Casimir inequalities for a spin-½ Heisenberg strip with five sites and four squares per cell

Each cell n ∈ ℤ has spins aₙ, bₙ, cₙ, dₙ and fₙ of length ½ (ħ = 1), and

H = Σₙ [aₙ·bₙ + bₙ·fₙ + aₙ·cₙ + cₙ·fₙ + bₙ·dₙ + cₙ·dₙ + cₙ·aₙ₊₁ + fₙ·cₙ₊₁].

Bound the ground-state energy per cell, e, in exact rationals by adding angular momenta.

Bounds and percentage ranges are rounded outwards (lower ends down, upper ends up), but a fraction's decimal after ≈ is rounded to the nearest. The gap and percentages come from the printed bounds.

Averaged over n, let x = ⟨aₙ·bₙ + bₙ·fₙ⟩/2, y = ⟨aₙ·cₙ + cₙ·fₙ⟩/2, z = ⟨bₙ·dₙ⟩, u = ⟨cₙ·dₙ⟩ and v = ⟨cₙ·aₙ₊₁ + fₙ·cₙ₊₁⟩/2, so that e = 2x + 2y + z + u + 2v. A block here is two groups of spins, with one coupling inside each and one between them. The pairs in a group of total length A add up to [A(A + 1) − Σs(s + 1)]/2, and groups of lengths A ≥ B have a scalar product in [−B(A + 1), AB]. A block's lowest level, averaged over its images under the lattice's symmetries, is a linear inequality on the means, and a linear program combines these.

Single bonds give x ≥ −3/4, y ≥ −3/4, z ≥ −3/4, u ≥ −3/4 and v ≥ −3/4, so e ≥ −3/2 − 3/2 − 3/4 − 3/4 − 3/2 = −6.

Blocks of three spins:
- b₁·(a₁ + f₁) ≥ −½×(1 + 1), so x ≥ −1/2 (the last optimum had −3/4).
- c₁·(a₁ + f₁) ≥ −½×(1 + 1), so y ≥ −1/2 (was −3/4).
- d₁·(b₁ + c₁) ≥ −½×(1 + 1), so z + u ≥ −1 (was −3/2).
- c₂·(f₁ + a₃) ≥ −½×(1 + 1), so v ≥ −1/2 (was −3/4).
Then e = 2x + 2y + (z + u) + 2v ≥ −1 − 1 − 1 − 1 = −4. An optimal point is x = −1/2, y = −1/2, z = −1/2, u = −1/2, v = −1/2.

Blocks of four spins:
- b₁·(a₁ + d₁ + f₁) ≥ −½×(3/2 + 1), so 2x + z ≥ −5/4 (was −3/2).
- c₁·(a₁ + d₁ + f₁) ≥ −½×(3/2 + 1), so 2y + u ≥ −5/4 (was −3/2).
- c₂·(f₁ + a₂ + a₃) ≥ −½×(3/2 + 1), so y + 2v ≥ −5/4 (was −3/2).
- c₂·(f₁ + d₂ + a₃) ≥ −½×(3/2 + 1), so u + 2v ≥ −5/4 (was −3/2).
Then e = (2x + z) + (2/3)(2y + u) + (2/3)(y + 2v) + (1/3)(u + 2v) ≥ −5/4 − 5/6 − 5/6 − 5/12 = −10/3 ≈ −3.3333. An optimal point is x = −1/3, y = −5/12, z = −7/12, u = −5/12, v = −5/12.

Blocks of five spins:
- c₁·(a₁ + d₁ + f₁ + a₂) ≥ −½×(2 + 1), so 2y + u + v ≥ −3/2 (was −5/3).
- c₂·(f₁ + a₂ + d₂ + a₃) ≥ −½×(2 + 1), so y + u + 2v ≥ −3/2 (was −5/3).
- c₂·(f₁ + a₂ + f₂ + a₃) ≥ −½×(2 + 1), so y + v ≥ −3/4 (was −5/6).
Then e = (2x + z) + (1/2)(2y + u + v) + (1/2)(y + u + 2v) + (1/2)(y + v) ≥ −5/4 − 3/4 − 3/4 − 3/8 = −25/8 = −3.125. An optimal point is x = −1/2, y = −3/8, z = −1/4, u = −3/8, v = −3/8.

Blocks of six spins:
- c₂·(f₁ + a₂ + d₂ + f₂ + a₃) ≥ −½×(5/2 + 1), so 2y + u + 2v ≥ −7/4 (was −15/8).
Then e = (2x + z) + (2y + u + 2v) ≥ −5/4 − 7/4 = −3. An optimal point is x = −1/4, y = −1/4, z = −3/4, u = −1/4, v = −1/2.

All two-group blocks of up to six among seven consecutive spins (ordered a₁, b₁, c₁, d₁, f₁, a₂, …), with 21 unknowns, stay at −3.

From above, take products of blocks in which two groups at full length are coupled to their least total spin. The projection theorem gives the moments, and a bond between blocks has their product. Periods of 1 and 2 cells were searched.
- Single spins, repeated every cell: point a₁, d₁, f₁ up and b₁, c₁ down. Then x = −1/4, y = −1/4, z = −1/4, u = −1/4 and v = −1/4, so e ≤ −2.
- Pairs: nothing lower was found.
- Up to five spins, repeated every cell: couple a₁ + d₁ + f₁ (spin 3/2) with b₁ + c₁ (spin 1) to total spin ½, pointing up, so that, for example, ⟨a₁·b₁⟩ = −5/12, ⟨aᶻ₁⟩ = 5/18 and ⟨bᶻ₁⟩ = −1/6. Then x = −5/12, y = −5/12, z = −5/12, u = −5/12 and v = −5/108, so e ≤ −70/27 ≈ −2.5926.

Numerically, locally translation-invariant density matrices on 11 spins certify e ≥ −2.892 (0.8 s for the best cluster tried), and a matrix-product state of bond dimension 32 certifies e ≤ −2.850 (0.6 s). The gap between the rational bounds −3 and −70/27 is 0.407, about 14% of |e| ≈ 2.850. By the numerical bounds, the rational lower bound's own error is 26 to 37% of that gap.

The matrix-product state has x = −0.382, y = −0.348, z = −0.448, u = −0.364 and v = −0.289 (uncertified). Its excess over −3, which includes its own error, is the sum of each inequality's slack times its multiplier:

inequality | slack | multiplier | product
2x + z ≥ −5/4 | 0.038 | 1 | 0.038
2y + u + 2v ≥ −7/4 | 0.112 | 1 | 0.112

These products, from the rounded means, add up to 0.150.

With coupling J on the v bonds, e = 2x + 2y + z + u + 2Jv. The inequalities above give:

J | optimal x, y, z, u, v | e ≥
0 to 1 | −1/4, −1/2, −3/4, −1/4, −1/4 | −5/2 − (1/2)J
1 to 4 | −1/4, −1/4, −3/4, −1/4, −1/2 | −2 − J